Ground-state bootstrap of a Fermi–Pasta–Ulam–Tsingou chain with fixed ends

On the whole of ℝ³, with ħ = 1, H = ½(p_x² + p_y² + p_z²) + V and
  V = 0.25[x⁴ + (y − x)⁴ + (z − y)⁴ + z⁴].
Bound the ground energy E₀ on both sides.

Bounds, including derived ones, are rounded outwards (lower ones down, upper ones up). Widths and growth factors come from the printed numbers, and keep two significant digits.

Expanded, V = 0.5x⁴ − x³y + 1.5x²y² − xy³ + 0.5y⁴ − y³z + 1.5y²z² − yz³ + 0.5z⁴. The ground state is invariant under (x, y, z) → (−x, −y, −z) and (x, z) → (z, x). The partial derivatives of V are
  V_x = 2x³ − 3x²y + 3xy² − y³
  V_y = −x³ + 3x²y − 3xy² + 2y³ − 3y²z + 3yz² − z³
  V_z = −y³ + 3y²z − 3yz² + 2z³
Stationarity, ⟨[H, O]⟩ = 0, gives
  O = xp_x: ⟨p_x²⟩ = 2⟨x⁴⟩ − 3⟨x³y⟩ + 3⟨x²y²⟩ − ⟨xy³⟩
  O = yp_y: ⟨p_y²⟩ = −⟨x³y⟩ + 3⟨x²y²⟩ − 3⟨xy³⟩ + 2⟨y⁴⟩ − 3⟨y³z⟩ + 3⟨y²z²⟩ − ⟨yz³⟩
  O = xp_y − yp_x: −⟨x⁴⟩ + ⟨x³y⟩ − ⟨xy³⟩ − 3⟨xy²z⟩ + 3⟨xyz²⟩ − ⟨xz³⟩ + ⟨y⁴⟩ = 0
  O = yp_z − zp_y: ⟨x³z⟩ − 3⟨x²yz⟩ + 3⟨xy²z⟩ − ⟨y⁴⟩ + ⟨y³z⟩ − ⟨yz³⟩ + ⟨z⁴⟩ = 0
So E₀ = ⟨ε⟩, with ε = 1.5x⁴ − 3x³y + 4.5x²y² − 3xy³ + 1.5y⁴ − 3y³z + 4.5y²z² − 3yz³ + 1.5z⁴.

Every state has ⟨O†O⟩ ≥ 0, and the ground state also has ⟨O†[H, O]⟩ ≥ 0, as O cannot lower its energy. For O = ∂_x + W, with a polynomial W, these are ⟨P⟩ ≥ 0 and ⟨N⟩ ≥ 0, where
  P = xV_x + W² − W_x, N = ½V_xx − 2WV_x + 0.5|∇W|², and likewise in the other variables.

From below:
  O = ∂_x + 1.1x − 0.4y − 0.1z: P₁ = 2x⁴ − 3x³y + 3x²y² − xy³ + 1.21x² − 0.88xy − 0.22xz + 0.16y² + 0.08yz + 0.01z² − 1.1
  O = ∂_y − 0.4x + 1.1y − 0.4z: P₂ = −x³y + 3x²y² − 3xy³ + 2y⁴ − 3y³z + 3y²z² − yz³ + 0.16x² − 0.88xy + 0.32xz + 1.21y² − 0.88yz + 0.16z² − 1.1
  O = ∂_z − 0.1x − 0.4y + 1.1z: P₃ = −y³z + 3y²z² − 3yz³ + 2z⁴ + 0.01x² + 0.08xy − 0.22xz + 0.16y² − 0.88yz + 1.21z² − 1.1
  ε − 0.5P₁ − 0.5P₂ − 0.5P₃ = 0.5x⁴ − x³y + 1.5x²y² − xy³ + 0.5y⁴ − y³z + 1.5y²z² − yz³ + 0.5z⁴ − 0.69x² + 0.84xy + 0.06xz − 0.765y² + 0.84yz − 0.69z² + 1.65
This equals 1.11 + vᵀGv, where the positive pivots of G's Gaussian elimination show that it is a sum of squares:
  v = (z², yz, y², xz, xy, x², 1), G = [0.5, −0.5, 0.24, 0, −0.04, −0.02, −0.345; −0.5, 1.02, −0.5, 0.04, 0.06, −0.04, 0.42; 0.24, −0.5, 0.5, −0.06, −0.5, 0.24, −0.3825; 0, 0.04, −0.06, 0.04, 0.04, 0, 0.03; −0.04, 0.06, −0.5, 0.04, 1.02, −0.5, 0.42; −0.02, −0.04, 0.24, 0, −0.5, 0.5, −0.345; −0.345, 0.42, −0.3825, 0.03, 0.42, −0.345, 0.54], pivots ≈ 0.50, 0.52, 0.25, 0.031, 0.11, 0.23, 0.018
Hence E₀ ≥ 1.11.

From above:
  O = ∂_x + 2.4x − 0.1y − 0.1z: N₄ = −9.6x⁴ + 14.8x³y + 0.4x³z − 15x²y² − 0.6x²yz + 5.4xy³ + 0.6xy²z − 0.2y⁴ − 0.2y³z + 3x² − 3xy + 1.5y² + 2.89
  O = ∂_y − 0.1x + 2.4y − 0.1z: N₅ = −0.2x⁴ + 5.4x³y − 0.2x³z − 15x²y² + 0.6x²yz + 14.8xy³ − 1.2xy²z + 0.6xyz² − 0.2xz³ − 9.6y⁴ + 14.8y³z − 15y²z² + 5.4yz³ − 0.2z⁴ + 1.5x² − 3xy + 3y² − 3yz + 1.5z² + 2.89
  O = ∂_z − 0.1x − 0.1y + 2.4z: N₆ = −0.2xy³ + 0.6xy²z − 0.6xyz² + 0.4xz³ − 0.2y⁴ + 5.4y³z − 15y²z² + 14.8yz³ − 9.6z⁴ + 1.5y² − 3yz + 3z² + 2.89
  −ε − 0.21N₄ − 0.22N₅ − 0.21N₆ = 0.56x⁴ − 1.296x³y − 0.04x³z + 1.95x²y² − 0.006x²yz − 1.348xy³ + 0.012xy²z − 0.006xyz² − 0.04xz³ + 0.696y⁴ − 1.348y³z + 1.95y²z² − 1.296yz³ + 0.56z⁴ − 0.96x² + 1.29xy − 1.29y² + 1.29yz − 0.96z² − 1.8496
This equals −2.78 + vᵀGv:
  v = (z², yz, y², xz, xy, x², 1), G = [0.56, −0.648, 0.334, −0.02, −0.023, −0.024, −0.48; −0.648, 1.282, −0.674, 0.02, 0.029, −0.023, 0.645; 0.334, −0.674, 0.696, −0.023, −0.674, 0.334, −0.645; −0.02, 0.02, −0.023, 0.048, 0.02, −0.02, 0; −0.023, 0.029, −0.674, 0.02, 1.282, −0.648, 0.645; −0.024, −0.023, 0.334, −0.02, −0.648, 0.56, −0.48; −0.48, 0.645, −0.645, 0, 0.645, −0.48, 0.9304], pivots ≈ 0.56, 0.53, 0.34, 0.047, 0.0086, 0.14, 0.035
Hence E₀ ≤ 2.78.

Give weight 1 to x, y and z and weight 2 to each momentum. Both conditions, for all O up to a total weight, and stationarity, for products of two such O, form a semidefinite program in the moments. Its least and greatest ⟨H⟩ bound E₀, and its duals are checked exactly. The width between the bounds is relative to the zero-point energy, E₀ − min V ≈ 1.72.

constraints | free moments | lower | upper | width | seconds
⟨V⟩ with position moments only | 13 | 0 | none | — | 0.04
weight 2, without ⟨O†[H, O]⟩ ≥ 0 | 12 | 1.21 | none | — | 0.04
weight 2 (13 operators) | 12 | 1.21 | 2.52 | 0.76 | 0.07
weight 3 (32 operators) | 32 | 1.7172 | 1.769 | 0.030 | 0.2
weight 4 (71 operators) | 65 | 1.721119 | 1.72179 | 3.9×10⁻⁴ | 1
weight 5 (140 operators) | 129 | 1.72114759 | 1.7211492 | 9.4×10⁻⁷ | 9
weight 6 (259 operators) | 225 | 1.72114776 | 1.72114778 | 1.2×10⁻⁸ | 84

Trial states give E₀ ≤ 1.91 (Hartree product) and E₀ ≤ 1.72114777 (24 oscillator states a variable). The bootstrap's upper bound passes the first at weight 3.

With constraints left out at weight 4, each bound's distance from the opposite end of the best interval, [1.72114776, 1.72114777], grows by the factor in brackets:

restriction | lower | upper
momenta appear in no product | 1.710 (×390) | 2.35 (×980)
no product of two momenta | 1.72083 (×11) | 1.72193 (×1.2)
no O above weight 2 mixes variables | 1.57 (×5300) | 2.00 (×430)
⟨O†O⟩ only to weight 3 | 1.7177 (×120) | 1.737 (×25)
no O of weight 4 acts on x or z | 1.7179 (×110) | 1.766 (×70)

The same constraints bound other means. The further columns are uncertified.

mean of | certified at weight 4 | a loose optimum at weight 2, without ⟨O†[H, O]⟩ ≥ 0 | Hartree product state
x² | [0.38348, 0.38417] | 0.5452 | 0.31
y² | [0.41045, 0.41145] | 0.58 | 0.27
xy | [0.13772, 0.13831] | 0.21 | 0 within 10⁻⁴
xz | [0.06334, 0.06393] | 0.10 | 0 within 10⁻⁴
x⁴ | [0.40797, 0.40863] | 0.3017 | 0.27
p_x² | [0.75685, 0.75728] | 0.53 | 0.80

The loose optimum has ⟨x⁴⟩/⟨x²⟩² = 1.01, while the true ratio is in [2.764, 2.779]. The covariance of x and y is in [0.13772, 0.13831], so they are correlated. O = 0.8x + y + 0.8z − 0.03x³ − 0.03x²y − 0.01x²z − 0.01xz² − 0.03yz² − 0.03z³ has zero mean, ⟨O[H, O]⟩ ≤ 1.0474 and ⟨O²⟩ ≥ 1.3116, so E₁ − E₀ ≤ 0.799 (diagonalization gives 0.797).